A spin glass with unequal bonds on the square lattice, repeating every 25 sites

The infinite square lattice consists of the integer points (x, y), with metric R² = x² + y². Spins σ = ±1 have H = −Σ J σσ′, with bonds on the pairs at R² = 1. The couplings have periods (5,0) and (0,5). Counting x from 0 along each row, the rows y = 0 to 4 of a cell are abcde, fghij, klmno, pqrst, uvwxy. Two letters name a bond, which may cross into the next cell. Unless listed, J = 1.

Sample 1: J = −1 on au, cd, dx, ej, fj, ij, mr, st; J = −2 on ey, qv; J = 2 on ae, fg, gh, mn, pu, rs, rw, uy; J = −3 on qr; J = 3 on fk, kl, kp, lq, pt, sx, xy.
Sample 2: J = −1 on gh, pq; J = 2 on ae, di, ej, fj, gl, hi, ij, jo, mn, ns, uy, vw; J = −3 on bg, in, ko, sx, xy; J = 3 on af, ch, cw, dx, kp, lq, ot, qr.
Sample 3: J = −1 on au, ch, fg, gh, ij, jo, kl, lq, st, sx, ty, uv; J = −2 on ey, kp; J = 2 on ej, mn, no, pu, qv, vw, xy; J = −3 on rs; J = 3 on bc, bg, bv, fj, mr, ot, wx.
Sample 4: J = −1 on bc, gl, hi, jo, ko, mr, pq, qv, st, uv, wx; J = −2 on ab, cd, ns, sx, ty; J = 2 on au, de, fg, gh, ij, pu, rw; J = −3 on kp, lq, xy; J = 3 on af, bg, dx, fk, hm, in, mn, ot, rs.

Bound each sample's ground-state energy per cell, E₀, over all configurations of the infinite lattice.

Per cell, E = −S + 2W, where S is the sum of the strengths |J|, and W is that sum over the broken (positive) terms. A loop with a negative product of J is frustrated: it must break a bond. If such loops are weighted so that those through each term add to at most its strength, their total weight is at most W. Those tried here repeat no letter, and loops must close in the infinite lattice.

Sample 1 has S = 76. Its shortest candidates have 4 terms (abvu, cdih, fjok, ijon, mnsr, nots, pqvu, styx), and the best weights give W ≥ 5. Breaking cd, jo, ns, ty, uv in every cell would pay for these, but gives chidxw no break. Allowing up to 6, 8 terms (30, 124 candidates) gives 16/3, 6.
The certificate puts weight 1 on fjok, mnsr, pqvu, styx, bcwxdihg, cdejinmh. So E₀ ≥ −76 + 2·6 = −64.
Setting σ = +1 only on d, e, i, n, o, r, s, t, v, w, x, y, and reversing all spins with each step of (5,0) or (0,5), breaks hi, jo, mn, st, uv, so W = 6 and E₀ = −64. The shortest loops proved 83% of W.

Sample 2 has S = 88. Its shortest candidates have 4 terms (abgf, deyx, fjok, ghml, hinm, ijon, klqp, kotp, pqvu, rsxw), and the best weights give W ≥ 8. Breaking ab, de, fk, hm, no, pq, pt, rs in every cell would pay for these, but gives afgbvu no break. Allowing up to 6, 8 terms (38, 136 candidates) gives 21/2, 11.
The certificate puts weight 1 on abgf, deyx, fjok, hinm, ijon, klqp, kotp, cdxsrw, kotyup, afjidxyu, lmnsxwvq. So E₀ ≥ −88 + 2·11 = −66.
Setting σ = +1 only on g, l, m, n, o, q, r, s, t, y breaks ey, fg, hm, jo, kl, pt, qv, rw, uy, so W = 11 and E₀ = −66. The shortest loops proved 73% of W. A ground state can break terms with spare strength only at zero density, and here these are ae, af, bc, bg, bv, ch, cw, di, ej, gh, gl, hi, in, lq, mr, ns, ot, qr, st, sx, uv, vw, xy.

Sample 3 has S = 75. Its shortest candidates have 4 terms (abgf, cdih, deji, deyx, fjok, ghml, klqp, kotp, lmrq, mnsr, nots, pqvu, ptyu, styx), and the best weights give W ≥ 8. Breaking ab, cd, de, ko, lm, ns, pq, ty in every cell would pay for these, but gives afgbvu no break. Allowing up to 6, 8 terms (40, 128 candidates) gives 17/2, 9.
The certificate puts weight 1 on abgf, deyx, fjok, lmrq, mnsr, pqvu, ptyu, bcdinmhg, chijeyxw. So E₀ ≥ −75 + 2·9 = −57.
Setting σ = +1 only on a, e, f, h, j, k, s breaks ab, de, hi, hm, ko, lq, ns, ty, uv, so W = 9 and E₀ = −57. The shortest loops proved 89% of W. Strength is spare on ae, au, bc, bg, bv, ej, fj, gl, kl, kp, mr, no, ot, qv, rs, rw, st, sx, vw, wx.

Sample 4 has S = 86. Its shortest candidates have 4 terms (abgf, bchg, bcwv, deyx, fglk, ghml, hinm, ijon, klqp, pqvu, ptyu, qrwv), and the best weights give W ≥ 10. Breaking ab, ch, ey, gl, hi, jo, pq, pt, vw in every cell would pay for these, but gives afgbvu no break. Allowing up to 6 terms (36 candidates) gives 11.
The certificate puts weight 2 on abgf; 1 on bchg, deyx, ghml, hinm, klqp, ptyu, qrwv, fjinok, ijotsn. So E₀ ≥ −86 + 2·11 = −64.
Setting σ = +1 only on b, c, g, h, m, n, o, p, q, t, u, x, and reversing all spins with each step of (0,5), breaks bc, ey, fg, in, lm, pq, qr, uy, so W = 11 and E₀ = −64. The shortest loops proved 91% of W.

All this took 0.3 s, with the cell's loops already listed.